Temple and Schur bounds for Fe₄ as a triangle with a dangling site

All 4 sites are Fe³⁺ (s = 5/2). H = Σ J Sᵢ·Sⱼ over 4 bonds (model values, cm⁻¹):
J = 20 on 3–4
J = 10 on 1–2, 2–3
J = 9 on 1–3
Bound E(S), the lowest energy of total spin S, and find the ground state's spin.

Bounds are rounded outwards (lower ones down, upper ones up), and the squared elements w and the terms of Schur's sum are rounded up. Errors and differences come from the printed numbers.

With S(…) summing spins, H is H₀ = 10 S₁·S₂ + 10 S(1,2,4)·S₃ plus V = −S₁·S₃ + 10 S₃·S₄. If S(1,2) and S(1,2,4) have spins a and b, H₀ has Kambe's levels ε = 5 a(a+1) − 5 b(b+1) + 5 S(S+1) − 131.25. Piece by piece,
  −S₁·S₃ ≥ −(5/2)×(5/2) = −6.25
  10 S₃·S₄ ≥ −10×(5/2)×(5/2 + 1) = −87.5
So V ≥ −6.25 − 87.5 = −93.75.

By Weyl, a sector's nth level is at least its nth ε − 93.75; ρ is this bound for n = 2. Its first Kambe state has ⟨H⟩ = η ≥ E, where each bond of V adds J × projection factors × the dot product of the groups it joins. V's squared elements w to other states follow from 6j symbols, and only nonzero ones are listed. Temple gives E ≥ η − Σw/(ρ − η) if η < ρ. The Schur complement gives E ≥ L if L < ρ and Σ w/(ε − 93.75 − L) ≤ η − L.

S = 1, 15 multiplets: (a, b) = (1, 7/2) at ε = −190, (2, 7/2) at −170, (0, 5/2) at −165, (1, 5/2) at −155, …
  η = −190 − 1×(1/7)×(−45/4) + 10×(5/7)×(−45/4) = −268.75, and ρ = −263.75.
  To (2, 7/2) at −170: w < 9.184
  To (0, 5/2) at −165: w < 2.778
  To (1, 5/2) at −155: w = (−1 − 2×10)²×25/147 = 75
  To (2, 5/2) at −135: w < 0.1815
  Temple: E ≥ −268.75 − 87.1435/5 ≥ −286.18, worse than Weyl's −283.75.
  Schur: L = −273.03 works, as 9.184/9.28 + 2.778/14.28 + 75/24.28 + 0.1815/44.28 ≤ 0.99 + 0.195 + 3.089 + 0.005 = 4.279 ≤ 4.28.

S = 2, 21 multiplets: (a, b) = (2, 9/2) at ε = −195, (1, 7/2) at −170, (3, 9/2) at −165, (2, 7/2) at −150, …
  η = −195 − 1×(2/9)×(−55/4) + 10×(5/9)×(−55/4) = −805/3, between −268.334 and −268.333, and ρ = −263.75.
  To (1, 7/2) at −170: w < 4.445
  To (3, 9/2) at −165: w < 4.093
  To (2, 7/2) at −150: w = (−1 − 2×10)²×125/324 < 170.2
  To (3, 7/2) at −120: w < 0.05953
  Temple: E ≥ −268.334 − 178.79753/4.583 ≥ −307.35, worse than Weyl's −288.75.
  Schur: L = −274.54 works, as 4.445/10.79 + 4.093/15.79 + 170.2/30.79 + 0.05953/60.79 ≤ 0.412 + 0.26 + 5.528 + 0.001 = 6.201 ≤ 6.206.

S = 0, 6 multiplets: (a, b) = (0, 5/2) at ε = −175, (1, 5/2) at −165, (2, 5/2) at −145, (3, 5/2) at −115, …
  η = −175 + 0 + 10×(−35/4) = −262.5, and ρ = −258.75.
  To (1, 5/2) at −165: w < 25.53
  Temple: E ≥ −262.5 − 25.53/3.75 ≥ −269.31, worse than Weyl's −268.75.
  Schur: L = −266.02 works, as 25.53/7.27 ≤ 3.512 ≤ 3.52.

S = 3, 24 multiplets: (a, b) = (3, 11/2) at ε = −190, (2, 9/2) at −165, (4, 11/2) at −150, (1, 7/2) at −140, …
  η = −190 − 1×(3/11)×(−65/4) + 10×(5/11)×(−65/4) = −11415/44, between −259.432 and −259.431, and ρ = −258.75.
  To (2, 9/2) at −165: w < 4.734
  To (4, 11/2) at −150: w < 1.866
  To (3, 9/2) at −135: w = (−1 − 2×10)²×135/242 < 246.1
  To (4, 9/2) at −95: w < 0.01968
  Temple: E ≥ −259.432 − 252.71968/0.681 ≥ −630.54, worse than Weyl's −283.75.
  Schur: L = −266.62 works, as 4.734/7.87 + 1.866/22.87 + 246.1/37.87 + 0.01968/77.87 ≤ 0.602 + 0.082 + 6.499 + 0.001 = 7.184 ≤ 7.188.

Diagonalization certifies −270.94094 ≤ E(1) ≤ −270.94093. Errors from that upper end, relative to η − E ≈ −268.75 + 270.94093 = 2.19093, with Schur and Ritz keeping the lowest Kambe states exactly:
  Weyl: ≥ −283.75 (585%)
  Temple: ≥ −286.18 (696%)
  1 state: ≥ −273.03 (95.4%), ≤ −268.75 (100%)
  2 states: ≥ −272.47 (70%), ≤ −269.01 (88%)
  3 states: ≥ −272.62 (77%), ≤ −269.11 (84%)
  5 states: ≥ −271.006 (3.0%), ≤ −270.83 (5.1%)
  9 states: ≥ −270.94094 (<0.01%), ≤ −270.94093 (<0.01%)
Schur's bound holds at every size, but need not rise with it.
Second-order perturbation theory, −268.75 − 9.184/20 − 2.778/25 − 75/35 − 0.1815/55 ≈ −271.47, is too low by 24% of η − E.

For other spins Weyl gives E(4) ≥ −268.75 from (4, 13/2), E(5) ≥ −243.75 from (5, 15/2), E(6) ≥ −183.75 from (5, 15/2), and no less for the rest. That leaves S = 1 and 2 open. With every sector diagonalized, E(2) ≤ −271.335 and any other spin has E ≥ −270.94094, so 2 is lowest, by at least 0.39406 cm⁻¹.